Ground-state phase diagram of the Ising model on the Cairo pentagonal lattice

The infinite Cairo pentagonal lattice has sites (0,0), (4,4) of type A and (1,−3), (−3,−1), (3,1), (−1,3) of type B, repeated with periods (8,0) and (0,8), with metric R² = x² + y². Each site has a spin σ = ±1, and H = Σ J σᵢσⱼ, counting each pair once, with couplings labelled by symmetry class.

class | R² | example | pairs per site
1 | 8 | (5,−1) to (3,1), B–B | 1/3
2 | 10 | (0,0) to (3,1), A–B | 4/3
3 | 20 | (3,1) to (−1,3), B–B | 4/3
7 | 52 | (1,−3) to (−5,1), B–B | 4/3

Bound the ground-state energy per site, E₀, for all real J₁, J₂, J₃ and J₇.

With spatial averages C = ⟨σᵢσⱼ⟩, the energy per site is E = (1/3)J₁C₁ + (4/3)J₂C₂ + (4/3)J₃C₃ + (4/3)J₇C₇. An inequality that holds in every state of a small cluster can be averaged over all the cluster's symmetry images. That makes it a linear constraint on these moments in any configuration, periodic or not. Below, a, b, c, … are the values on a cluster's sites, in order, and brackets give the classes of their pairs.

On the triangle a (5,−1), b (3,1), c (−1,3) [ab in class 1; bc in 3; ac in 7], ⟨(a−b+c)²⟩ = 3 − 2C₁ − 2C₃ + 2C₇ ≥ 1, as the sum is odd, so L₁ = 1 − C₁ − C₃ + C₇ ≥ 0.
On the sites of L₁, (b+c−a)² ≥ 1 gives L₂ = 1 − C₁ + C₃ − C₇ ≥ 0.
On the right triangle a (0,0), b (3,1), c (−1,3) [ab, ac in 2; bc in 3], (b+c−a)² ≥ 1 gives L₃ = 1 − 2C₂ + C₃ ≥ 0.
On the sites of L₃, (a+b+c)² ≥ 1 gives L₄ = 1 + 2C₂ + C₃ ≥ 0.
On (3,1), (−1,3), (1,5) [bc in 1; ab, ac in 3], (b+c−a)² ≥ 1 gives L₅ = 1 + C₁ − 2C₃ ≥ 0.
On (5,−1), (−1,3), (1,5) [bc in 1; ab, ac in 7], (b+c−a)² ≥ 1 gives L₆ = 1 + C₁ − 2C₇ ≥ 0.
On the sites of L₆, (a+b+c)² ≥ 1 gives L₇ = 1 + C₁ + 2C₇ ≥ 0.
On the sites of L₅, (a+b+c)² ≥ 1 gives L₈ = 1 + C₁ + 2C₃ ≥ 0.
On a (0,0), b (3,1), c (1,5), d (−3,−1) [ab, da in 2; bc in 3; cd in 7], one of a = b, b = c, c ≠ d, d = a must fail. Their failure rates obey 2(1 − C₂)/2 + (1 − C₃)/2 + (1 + C₇)/2 ≥ 1, or L₉ = 2 − 2C₂ − C₃ + C₇ ≥ 0.
On the sites of L₉, one of a ≠ b, b = c, c ≠ d, d ≠ a must fail. Their failure rates obey 2(1 + C₂)/2 + (1 − C₃)/2 + (1 + C₇)/2 ≥ 1, or L₁₀ = 2 + 2C₂ − C₃ + C₇ ≥ 0.
On a (5,−1), b (0,0), c (3,1), d (−1,3), e (1,5) [ac, de in 1; bc, bd in 2; cd, ce in 3; ab, be in a further class 4, with R² = 26; ad, ae in 7], ⟨(c+d+e−a−b)²⟩ = 5 − 4C₂ + 4C₃ − 4C₇ ≥ 1, so L₁₁ = 1 − C₂ + C₃ − C₇ ≥ 0.
On the sites of L₁₁, ⟨(b+c+d+e−a)²⟩ = 5 + 4C₂ + 4C₃ − 4C₇ ≥ 1, so L₁₂ = 1 + C₂ + C₃ − C₇ ≥ 0.
On (−3,−1), (3,1), (1,5) [bc in 3; ab in a further class 6, with R² = 40; ac in 7], (b+c−a)² ≥ 1 gives 1 + C₃ − C₇ − C₆ ≥ 0. On the centred square a (1,−3), b (−3,−1), c (0,0), d (3,1), e (−1,3) [ac, bc, cd, ce in 2; ab, ad, be, de in 3; ae, bd in 6], ⟨(a+b−c+d+e)²⟩ = 5 − 8C₂ + 8C₃ + 4C₆ ≥ 1, so 1 − 2C₂ + 2C₃ + C₆ ≥ 0. Adding these two cancels C₆ and leaves L₁₃ = 2 − 2C₂ + 3C₃ − C₇ ≥ 0.
On (−3,−1), (3,1), (1,5) [bc in 3; ab in 6; ac in 7], (b+c−a)² ≥ 1 gives 1 + C₃ − C₇ − C₆ ≥ 0. On the centred square a (1,−3), b (−3,−1), c (0,0), d (3,1), e (−1,3) [ac, bc, cd, ce in 2; ab, ad, be, de in 3; ae, bd in 6], ⟨(a+b+c+d+e)²⟩ = 5 + 8C₂ + 8C₃ + 4C₆ ≥ 1, so 1 + 2C₂ + 2C₃ + C₆ ≥ 0. Adding these two cancels C₆ and leaves L₁₄ = 2 + 2C₂ + 3C₃ − C₇ ≥ 0.
On a (1,−3), b (−3,−1), c (0,0), d (−5,1), e (3,1), f (−1,3), g (1,5), add these lines, whose means follow the arrows:
  bd − fg → 0, in class 1
  −(ac + bc + ce + cf) → −4C₂
  ab + ef − (df + eg) → 0, in class 3
  2dg + ad + bg → 4C₇
  ag − de → 0, in a further class 9, with R² = 64
Over 2⁷ states the least sum is −4, so L₁₅ = 1 − C₂ + C₇ ≥ 0.
On the sites of L₁₅, add:
  bd − fg → 0, in class 1
  ac + bc + ce + cf → 4C₂
  ab + ef − (df + eg) → 0, in class 3
  2dg + ad + bg → 4C₇
  ag − de → 0, in class 9
Over 2⁷ states the least sum is −4, so L₁₆ = 1 + C₂ + C₇ ≥ 0.

These enclose a polytope with 16 vertices. As E is linear, its least value at a vertex bounds E₀ from below.

vertex | k with Lₖ = 0 | C₁ | C₂ | C₃ | C₇ | E
I | 1, 2, 3, 5, 6, 9, 11 | 1 | 1 | 1 | 1 | (J₁ + 4J₂ + 4J₃ + 4J₇)/3
II | 1, 2, 3, 4, 7, 8, 13, 14, 15, 16 | 1 | 0 | −1 | −1 | (J₁ − 4J₃ − 4J₇)/3
III | 1, 2, 4, 5, 6, 10, 12 | 1 | −1 | 1 | 1 | (J₁ − 4J₂ + 4J₃ + 4J₇)/3
IV | 1, 5, 7, 9, 15 | 0 | 1/2 | 1/2 | −1/2 | (2J₂ + 2J₃ − 2J₇)/3
V | 2, 6, 8, 11, 12, 13, 14 | 0 | 0 | −1/2 | 1/2 | (2J₇ − 2J₃)/3
VI | 1, 5, 7, 10, 16 | 0 | −1/2 | 1/2 | −1/2 | (2J₃ − 2J₂ − 2J₇)/3
VII | 3, 5, 6, 7, 8 | −1 | 1/2 | 0 | 0 | (2J₂ − J₁)/3
VIII | 4, 5, 6, 7, 8 | −1 | −1/2 | 0 | 0 | (−J₁ − 2J₂)/3
IX | 1, 3, 9, 15 | 1/3 | 2/3 | 1/3 | −1/3 | (J₁ + 8J₂ + 4J₃ − 4J₇)/9
X | 2, 3, 11, 13 | 1/3 | 1/3 | −1/3 | 1/3 | (J₁ + 4J₂ − 4J₃ + 4J₇)/9
XI | 2, 4, 12, 14 | 1/3 | −1/3 | −1/3 | 1/3 | (J₁ − 4J₂ − 4J₃ + 4J₇)/9
XII | 1, 4, 10, 16 | 1/3 | −2/3 | 1/3 | −1/3 | (J₁ − 8J₂ + 4J₃ − 4J₇)/9
XIII | 3, 5, 7, 9, 15 | −1/3 | 2/3 | 1/3 | −1/3 | (8J₂ + 4J₃ − J₁ − 4J₇)/9
XIV | 3, 6, 8, 11, 13 | −1/3 | 1/3 | −1/3 | 1/3 | (4J₂ + 4J₇ − J₁ − 4J₃)/9
XV | 4, 6, 8, 12, 14 | −1/3 | −1/3 | −1/3 | 1/3 | (4J₇ − J₁ − 4J₂ − 4J₃)/9
XVI | 4, 5, 7, 10, 16 | −1/3 | −2/3 | 1/3 | −1/3 | (4J₃ − J₁ − 8J₂ − 4J₇)/9

Periodic structures realize these:
I: σ = +1 everywhere.
II: σ = +1 only where x + y ≡ 2 mod 4 (6-site cell).
III: σ = +1 on type A and σ = −1 on type B.
IV: σ = −1 only where y ≡ 0, 1, 3, 13, 15 mod 16 (12-site cell).
V: σ = −1 only where y ≡ 0, 3, 5, 9, 12, 15 mod 16 (12-site cell).
VI: σ = −1 only where y ≡ 0, 4, 9, 11, 13, 15 mod 16 (12-site cell).
VII: σ = −1 only where x + 3y ≡ 0, 6, 10 mod 16 (12-site cell).
VIII: σ = −1 only at (−3,−1), (5,−1), (0,0), (7,3), (−4,4), (1,5), with periods (8,8), (8,−8) (12-site cell).
IX: σ = −1 only where x − y ≡ 0, 2, 4, 20, 22 mod 24 (18-site cell).
X: σ = −1 only where 4x − y ≡ 0, 9, 11, 13, 15 mod 24 (18-site cell).
XI: σ = +1 only where x − y ≡ 2, 4, 12, 14, 18, 22 mod 24 (18-site cell).
XII: σ = +1 only where x − y ≡ 0, 6, 10, 12, 14, 18 mod 24 (18-site cell).
XIII: σ = −1 only where y ≡ 0, 1, 3, 4, 7, 17, 20, 21, 23 mod 24 (18-site cell).
XIV: σ = −1 only where y ≡ 1 mod 6 (18-site cell).
XV: σ = −1 only where y ≡ 0, 1, 7, 8, 12, 13, 16, 19, 20 mod 24 (18-site cell).
XVI: σ = −1 only where y ≡ 0, 1, 5, 7, 9, 11, 15, 16, 20 mod 24 (18-site cell).

As all 16 are realized, the bound is always exact. A realized vertex is a ground state wherever no adjacent vertex (in brackets) is lower, for example:
XIV: J₁ + 2J₂ + 4J₃ + 2J₇ ≥ 0 (I), J₁ ≥ J₂ + 2J₃ + 4J₇ (II), J₁ + 2J₇ ≥ 4J₂ + 2J₃ (V), J₂ + 2J₃ ≥ J₁ + 2J₇ (VII), J₁ ≥ 0 (X).
XV: J₁ + J₂ ≥ 2J₃ + 4J₇ (II), J₁ + 4J₃ + 2J₇ ≥ 2J₂ (III), J₁ + 4J₂ + 2J₇ ≥ 2J₃ (V), 2J₃ ≥ J₁ + J₂ + 2J₇ (VIII), J₁ ≥ 0 (XI).
XVI: J₁ + 2J₂ ≥ 4J₃ + 2J₇ (II), J₁ + 2J₃ + 4J₇ ≥ J₂ (III), J₁ + 2J₂ + 2J₃ ≥ 2J₇ (VI), J₂ + 2J₇ ≥ J₁ + 2J₃ (VIII), J₁ ≥ 0 (XII).

The last table starts from the box in which each moment has its own range, and admits the Lₖ by cluster size. It counts the region's vertices and those that a structure realizes. The searches whose results were kept took 0.6 s.

inequalities | vertices | realized | relative volume
none | 16 | 2 | 12.2
up to 3 sites | 9 | 5 | 1.014
up to 4 sites | 13 | 9 | 1.010
up to 5 sites | 16 | 14 | 1.003
up to 7 sites | 16 | 16 | 1.000